Delsarte–Yudin bounds for 23 pure states on ℂP³ with the Gaussian core exp(−6r²)

N = 23 pure states of a system with 4 levels act as classical particles. Unit vectors x and y have the distance r = √(1 − |⟨x,y⟩|²). The energy E sums exp(−6r²) over all 253 pairs, and E₀ is its minimum.

Bounds are rounded outwards (lower ones down, upper ones up). Gaps come from the printed bounds.

With t = |⟨x,y⟩|², a pair has f(t) = exp(6t − 6). The zonal polynomials of ℂP³ are P₁ = (4t − 1)/3, P₂ = (15t² − 10t + 1)/6, P₃ = (56t³ − 63t² + 18t − 1)/10, P₄ = (210t⁴ − 336t³ + 168t² − 28t + 1)/15, … By the addition theorem, each structure factor S_k = 1 + (2/23) Σ_pairs P_k(t) is a sum of squares. For h = Σ c_k P_k,
E = 264.5 c₀ − 11.5 h(1) + Σ_pairs (f − h) + 11.5 Σ_(k≥1) c_k S_k,
so E₀ ≥ 264.5 c₀ − 11.5 h(1) if h ≤ f and c₁, c₂, … ≥ 0.

Where should h touch f? The uniform moments are ⟨t^j⟩ = 1/4, 1/10, 1/20, … If S₁ to S_m vanished, a particle's 22 partners would have Σ t^j = 23⟨t^j⟩ − 1 = 19/4, 13/10, 3/20, … up to j = m. Rule m, the Gauss or Radau quadrature for these sums, puts w partners at each root t of a polynomial. As f's derivatives are nonnegative, its Hermite interpolant there is an h ≤ f. Each has c_k ≥ 0, and proves E₀ ≥ 11.5 Σ w f. The last column is the rule's own 1 + Σ w P_(m+1)(t), which no real configuration can make negative. All entries are calculated from the unrounded t and w.
m | polynomial | t (w) | f(t) | lower bound | S_(m+1)
1 | 88t − 19 | 0.216 (22) | 0.009054 | 2.290 | −0.69
2 | t(95t − 26) | 0 (4.64), 0.274 (17.36) | 0.002479, 0.01281 | 2.6882 | 1.2
At m = 3, 105t² + 50t − 17 has a root outside (0, 1). Rule 2 has S₄ = 1.6, S₅ = 0.40, S₆ = 1.3, S₇ = 0.99, S₈ = 0.96, and nothing negative up to k = 14, so by duality those degrees add nothing.

For an explicit h of degree 2, round the nodes to 0, 0.27, 0.27 (doubled where h is tangent). Calculated unrounded and shown to 6 decimals, f's divided differences are
order 0: 0.002479, 0.012525, 0.012525
order 1: 0.03721, 0.075152
order 2: 0.140528
h = 0.002479 + 0.03721t + 0.140528t(t − 0.27)
= 0.002479 − 0.000733t + 0.140528t²
= 0.016348 + 0.069714 P₁ + 0.056211 P₂.
Here f − h = t(t − 0.27)² f⁽³⁾(ξ)/6 ≥ 0, h(1) = 0.14227 and E₀ ≥ 2.687.

The best of 1000 numerical descents has, numerically, 3 kinds of site (19 + 3 + 1). Its pairs lie at t = 0 (×6), 0.029 (×57), 0.240 (×19), 0.253 (×57), 0.272 (×57), 0.324 (×57), where f = 0.002479, 0.002952, 0.01044, 0.01134, 0.01270, 0.01731 (at the unrounded t). Its verified energy gives 2.6882 ≤ E₀ ≤ 2.7390. Relative to the upper bound, the gap is 16% at degree 1 and 1.9% at 2.

Of the remaining gap of 0.0508, Σ (f − h) supplies 82.9% (all shares are uncertified, and from unrounded values). Here the trial's pairs are assigned to the relaxed optimum's nearest shell in t:
r | partners, relaxed | partners, trial | share of gap
0.852 | 17.4 | 16.52 | 38.8%
1.000 | 4.64 | 5.48 | 44.1%
The S_k supply 17.1%. Forbidding P_k at degree 2 adds the last column to the relative gap. A 0 means zero within the solvers' tolerance.
k | c_k | relaxed S_k | trial S_k | share of gap | loss
1 | 0.0704 | 0 | 0.0030 | 4.7% | 75%
2 | 0.0571 | 0 | 0.0096 | 12.4% | 15%

No slack term can exceed the gap, so a ground state has every r ≥ 0.6 (by interval bounds on the last f − h; the trial's least is 0.822) and S₁ ≤ 0.0508/(11.5c₁) ≤ 0.063.